Bottom of the lowest band, from local energies, in a base-centred orthorhombic lattice with space group Amm2

A particle in the infinite continuum has H = −∇² + V, where

V = 0.3 C₁ − 0.3 C₂ + 0.3 C₃
C₁ = cos x
C₂ = cos y sin z
C₃ = cos x cos y cos z

The coordinates are the phases bᵢ·r of the conventional cell's reciprocal basis, so ∇² = ∂x² + 1.5∂y² + 2∂z², with energies in units of ħ²b₁²/2m. Reciprocal vectors G = (h, j, l) have integer entries with j + l even, and |G|² = h² + 1.5j² + 2l². Bound the least energy E₀, which is measured from V's mean.

Bounds are rounded outwards (lower ones down, upper ones up). Percentages come from the printed numbers.

Term by term V ≥ −(0.3×1 + 0.3×1 + 0.3×1) = −0.9, and subdividing the cell proves V ≥ v = −0.725. To improve on E₀ ≥ −0.725, write H = (∇ + ∇S)†·(∇ + ∇S) + ε, with S real and periodic. Here ε = V + ∇²S − |∇S|² is the local energy of exp(−S). The first term is nonnegative and annihilates exp(−S), so min ε ≤ E₀ ≤ max ε (Barta).

Build S from C₁, C₂ and C₃. Each symmetrized wave C below has −∇²C = tC, so its coefficient in ∇Cᵢ·∇Cⱼ is that in CᵢCⱼ times (tᵢ + tⱼ − t)/2.

wave | t | size at most
C₁ | 1 | 1
C₂ | 3.5 | 1
C₃ | 4.5 | 1
C₄ = cos y cos z | 3.5 | 1
C₅ = cos 2x | 4 | 1
C₆ = cos x cos y sin z | 4.5 | 1
C₇ = cos 2y | 6 | 1
C₈ = cos 2x cos y cos z | 7.5 | 1
C₉ = cos 2z | 8 | 1
C₁₀ = cos x sin 2z | 9 | 1
C₁₁ = cos 2x cos 2y | 10 | 1
C₁₂ = cos 2x cos 2z | 12 | 1
C₁₃ = cos 2y cos 2z | 14 | 1
C₁₄ = cos x cos 2y sin 2z | 15 | 1
C₁₅ = cos 2x cos 2y cos 2z | 18 | 1

C₁² = 1/2 + (1/2) C₅, so |∇C₁|² = 1/2 − (1/2) C₅
C₁C₂ = C₆, so ∇C₁·∇C₂ = 0
C₁C₃ = (1/2) C₄ + (1/2) C₈, so ∇C₁·∇C₃ = (1/2) C₄ − (1/2) C₈
C₂² = 1/4 + (1/4) C₇ − (1/4) C₉ − (1/4) C₁₃, so |∇C₂|² = 7/8 + (1/8) C₇ + (1/8) C₉ + (7/8) C₁₃
C₂C₃ = (1/4) C₁₀ + (1/4) C₁₄, so ∇C₂·∇C₃ = −(1/8) C₁₀ − (7/8) C₁₄
C₃² = 1/8 + (1/8) C₅ + (1/8) C₇ + (1/8) C₉ + (1/8) C₁₁ + (1/8) C₁₂ + (1/8) C₁₃ + (1/8) C₁₅, so |∇C₃|² = 9/16 + (5/16) C₅ + (3/16) C₇ + (1/16) C₉ − (1/16) C₁₁ − (3/16) C₁₂ − (5/16) C₁₃ − (9/16) C₁₅

For S = s₁C₁ + s₂C₂ + s₃C₃, ε has mean −0.5 s₁² − 0.875 s₂² − 0.5625 s₃², and its terms include C₁ times 0.3 − s₁, C₂ times −0.3 − 3.5 s₂ and C₃ times 0.3 − 4.5 s₃.

The coefficients 0.3, −3/35 and 1/15 would make ∇²S cancel V. Tuned for a term-by-term estimate, S = 0.3 C₁ − 0.086 C₂ + 0.067 C₃ gives
ε = −0.0539965625 + 0.001 C₂ − 0.0015 C₃ − 0.0201 C₄ + 0.0435971875 C₅ − 0.0017661875 C₇ + 0.0201 C₈ − 0.0012050625 C₉ − 0.0014405 C₁₀ + 0.0002805625 C₁₁ + 0.0008416875 C₁₂ − 0.0050686875 C₁₃ − 0.0100835 C₁₄ + 0.0025250625 C₁₅.
The waves add up to at most 0.10951 in size, so E₀ ≥ −0.1636.

Tuned for the true minimum, S = 0.23 C₁ − 0.083 C₂ + 0.07 C₃ gives
ε = −0.035234125 + 0.07 C₁ − 0.0095 C₂ − 0.015 C₃ − 0.0161 C₄ + 0.02491875 C₅ − 0.001779875 C₇ + 0.0161 C₈ − 0.001167375 C₉ − 0.0014525 C₁₀ + 0.00030625 C₁₁ + 0.00091875 C₁₂ − 0.004496625 C₁₃ − 0.0101675 C₁₄ + 0.00275625 C₁₅.
At (π/2, 0, 0), ε ≈ −0.1038, and subdivision proves −0.1123 ≤ ε ≤ 0.076 everywhere.

Since min ε is concave in S, it can be maximized numerically, and then proved by subdivision. The listed waves join S in order of their terms' sizes in the last ε above. The shortfall is measured from the upper end of −0.05243 ≤ E₀ ≤ −0.05242, which Ritz's method and a Schur complement give in 633 fully symmetric functions (the ground state is positive, so it has that symmetry).

waves in S | rounded coefficients of C₁, C₂, C₃ | E₀ ≥ | relative shortfall | time
C₁, C₂ and C₃ | 0.23, −0.084, 0.071 | −0.1121 | 114% | 74 ms
+ C₄, C₅ | 0.28, −0.085, 0.061 | −0.0773 | 47% | 75 ms
+ C₈, C₁₃, C₁₄ | 0.29, −0.086, 0.065 | −0.0625 | 19% | 0.1 s
+ C₆, C₇, C₉, C₁₀, C₁₁, C₁₂, C₁₅ | 0.29, −0.086, 0.065 | −0.0582 | 11% | 0.5 s
+ 15 more from the previous row's ε | 0.29, −0.086, 0.066 | −0.0536 | 2.3% | 0.7 s

The dual of the first row minimizes the energy over densities subject only to the uncertainty relation ⟨−∇²⟩ ≥ (1/4) ⟨C₁⟩²/⟨1/2 − (1/2) C₅⟩ and those for other mixtures of C₁, C₂ and C₃. These means are uncertified:

mean of | relaxed density | ground state
C₁ | −0.44 | −0.28
C₂ | 0.097 | 0.043
C₃ | −0.11 | −0.02
−∇² | 0.082 | 0.050

Second-order perturbation theory gives −0.3²×(1/2)/1 − 0.3²×(1/4)/3.5 − 0.3²×(1/8)/4.5 ≈ −0.05393, which is provably too low, by about 2.9% of |E₀|.